O(3) quantum rotors on the square lattice with diagonals

Each site of the infinite square lattice with diagonals (both diagonals of every square are bonds) has a unit vector n with 3 components, whose squared angular momentum L² has levels l(l + 1). A site has 4 side bonds and 4 diagonal bonds.
H = ½ Σ L_i² − (2/3) Σ_side n_i·n_j − (2/3) Σ_diagonal n_i·n_j.
Bound the ground-state energy per site, e.

Bounds are rounded outwards (lower ones down, upper ones up). Gaps come from the printed bounds.

Write the coupling as −(8/3)n·γn, where the matrix γ has 1/8 on side bonds and 1/8 on diagonal bonds. Then −1 ≤ γ ≤ 1, and dropping L² gives e ≥ −8/3. Next give each bond the share |γ_ij| of its ends' kinetic energy. Its ground state is rotation invariant, and there it is |γ_ij| times the pendulum L² − (16/3) cos θ, with cos θ = n_i·n_j, which is tridiagonal on the zonal harmonics C_l, since cos θ C_l = ((l + 1)C_(l+1) + l C_(l−1))/(2l + 1). Its off-diagonal entries are negative, so putting any positive numbers in place of the C_l bounds it by the least ratio of a row's value to its C_l. Successive ratios C_l/C_(l−1) = 0.486, 0.264, 0.161, 0.121, 1, 1, … give at least −2.597. The shares add up to ½ per site, so e ≥ −1.299.

Completing a square gives L_i² ≥ div F_i − F_i² for any tangent field F_i. For a matrix B = b(γ), let F_i be the part of (Bn)_i tangent to the sphere, and s = n_i·(Bn)_i. Then L_i² ≥ 2(B_ii − s) + s² − (Bn)_i², and s² − 2s ≥ −1. What is left of H is a quadratic form in unit vectors, which its extreme eigenvalue bounds, so
e ≥ tr b − 1/2 − ½ max(b² + (16/3)γ),
with the trace taken per site and the maximum over −1 ≤ γ ≤ 1. Closed walks, with steps u = 1/8 and v = 1/8, give tr γ² = 4u² + 4v² = 1/8, tr γ³ = 24u²v = 3/64, tr γ⁴ = 36u⁴ + 144u²v² + 36v⁴ = 27/512, tr γ⁵ = 480u⁴v + 720u²v³ = 75/2048 and tr γ⁶ = 400u⁶ + 4440u⁴v² + 3600u²v⁴ + 400v⁶ ≈ 0.0337, while tr γ = 0.
b = 1.96 − 1.36γ has tr b = 1.96 and b² + (16/3)γ = 3.8416 + (4/1875)γ + 1.8496γ² ≤ 5.694, so e ≥ −1.387.
b = 2.31 − 1.29γ − 0.83γ² has tr b = 2.20625 and b² + (16/3)γ = 5.3361 − (9397/15000)γ − 2.1705γ² + 2.1414γ³ + 0.6889γ⁴ ≤ 5.377, so e ≥ −0.983.
b = 2.31 − 1.2γ − 0.62γ² − 0.37γ³ has tr b ≈ 2.21516 and b² + (16/3)γ = 5.3361 − (79/375)γ − 1.4244γ² − 0.2214γ³ + 1.2724γ⁴ + 0.4588γ⁵ + 0.1369γ⁶ ≤ 5.348, so e ≥ −0.959.
The spherical model's b = √(16/3 − (16/3)γ) has tr b ≥ 2.2523 by Gauss quadrature, so e ≥ −0.915, which is the spin-wave energy less 1/2, but for rounding and the error of that quadrature.

From above, independent rotors with |ψ|² = exp(κ cos θ) have ⟨cos θ⟩ = m(κ) = coth κ − 1/κ and energy ¼κm − (8/3)m². At κ = 4, m = 0.7507 and e ≤ −0.752. If |ψ|² is the distribution of the directions of correlated Gaussian vectors, the bound is only −0.493.

The table collects the lower bounds, by the degree of b. Gaps to −0.752 are relative to the best trial state's |e|, 0.752.
method | e ≥ | gap | seconds
single bonds | −1.299 | 73% | –
degree 1 | −1.387 | 84% | 0.002
degree 2 | −0.983 | 31% | 0.003
degree 3 | −0.959 | 28% | 0.004
degree 5 | −0.928 | 23% | 0.007
degree 8 | −0.918 | 22% | 0.04
square root | −0.915 | 22% | 0.06
So −0.915 ≤ e ≤ −0.752. Second-order perturbation theory gives −(2 × 4/9 + 2 × 4/9)/6 ≈ −0.296, above a trial state. Spin waves give −8/3 + 2.252 ≈ −0.41, above a trial state.

With N components, the coupling scaled as N(N − 1), and the better lower bound's gap relative to the size of the upper bound:
N | factor | e ≥ (bonds) | e ≥ (square root) | e ≤ | state | gap
2 | 1/3 | −0.454 | −0.364 | −0.282 | product | 29%
5 | 10/3 | −4.18 | −2.67 | −2.27 | product | 18%
9 | 12 | −14.66 | −8.80 | −7.64 | product | 15%
16 | 40 | −48.28 | −27.96 | −25.06 | Gaussian | 12%
32 | 496/3 | −198.08 | −112.12 | −106.18 | Gaussian | 5.6%